The first heavy-hole miniband of a Ge/SiGe superlattice with three layers in 5.5 nm

At zero in-plane momentum, a heavy hole's envelope u(z) has H = −(d/dz) p (d/dz) + V, with p = (38.1/m) meV nm² for a relative mass m. These model layers repeat without end:

layer | material | d (nm) | V (meV) | m
1 | Si0.3Ge0.7 | 0.5 | 210 | 0.22
2 | Ge | 3 | 0 | 0.2
3 | Si0.15Ge0.85 | 2 | 100 | 0.21

Enclose miniband 1 for all Bloch vectors, in meV.

All bounds are rounded outwards (lower ones down, upper ones up). Widths, gaps and percentages come from the printed bounds.

A free (Neumann) cut lets u jump, so it can only lower the levels. A hard (Dirichlet) one forces u = 0, and can only raise them. Neither leaves any dependence on the Bloch vector. Cutting all three interfaces leaves boxes with levels V + p(jπ/d)², from j = 0 if free and j = 1 if hard. Here p ≈ 173.18, 191, 181.4 and pπ²/d² ≈ 6837, 209, 448. Rounded outwards, the free levels start 0, 100 and the hard ones 209, 548.

Each level is certified by a count. A layer's solution with end values u and w gives ⟨H − E⟩ = a(u² + w²) − 2buw, where q = √(|E − V|/p), a = pq cot qd and b = pq/sin qd (hyperbolic if E < V). Adding these forms gives an exact Schur complement, a cyclic matrix in which neighbouring interfaces couple by −b (the last by +b if u is antiperiodic). So the levels below E number Σ ⌊qd/π⌋, over layers with E > V, plus that matrix's negative pivots (Wittrick–Williams).

By Floquet theory the bottom of miniband 1 is the first periodic level. At E = 44.4, with p and q unrounded in the later columns:

layer | E − V | q | qd | a | b
1 | −165.6 | 0.9779 | 0.489 | 373.53 | 332.94
2 | 44.4 | 0.4828 | 1.448 | 11.32 | 92.66
3 | −55.6 | 0.5536 | 1.107 | 125.07 | 74.53

From the interface before layer 1, the diagonal is 498.60, 384.85, 136.39 and the corner entry −74.53. These rounded entries have pivots 499, 163, 0.44, of the same signs as the exact ones, so the count is 0 + 0 = 0 and the bottom is above 44.4.

The top of miniband 1 is the first antiperiodic level. At E = 76.1:

layer | E − V | q | qd | a | b
1 | −133.9 | 0.8793 | 0.440 | 368.40 | 335.45
2 | 76.1 | 0.6320 | 1.896 | −40.61 | 127.07
3 | −23.9 | 0.3629 | 0.726 | 106.11 | 83.21

From the interface before layer 1, the diagonal is 474.51, 327.79, 65.50 and the corner entry 83.21. These rounded entries have pivots 475, 90.6, −0.47, of the same signs as the exact ones, so the count is 0 + 1 = 1 and the top is below 76.1.

Bisecting on the same count gives the levels for each choice of cut:

cut at | bottom ≥ | top ≤ | excess over the last row's width | time
every interface | 0 | 209 | 562% | –
middle of layer 1 only | 37.2 | 85.6 | 53% | 40 ms on average
middle of layer 2 only | 43 | 149 | 236% | –
middle of layer 3 only | 42.7 | 78.8 | 14% | –
no cut | 44.47 | 76.02 | – | 26 ms

The free cut in layer 1 loses about 7.3 at the bottom. Adding γu² just after it and subtracting γu² just before it changes nothing in the uncut crystal, but makes the bound 42.50 at γ = 31, 44.47 at γ = 62 and 30.61 at γ = 120 meV nm. These γ are chosen from the uncut crystal's edge state, as about half, once and twice its p(du/dz)/u ≈ 62.2 there.

With no cut, the bottom is also at most 44.48 and the top at least 76.01, so the width lies in [31.53, 31.55]. Miniband 2 starts in [150.04, 150.05], so the gap above lies in [74.02, 74.04].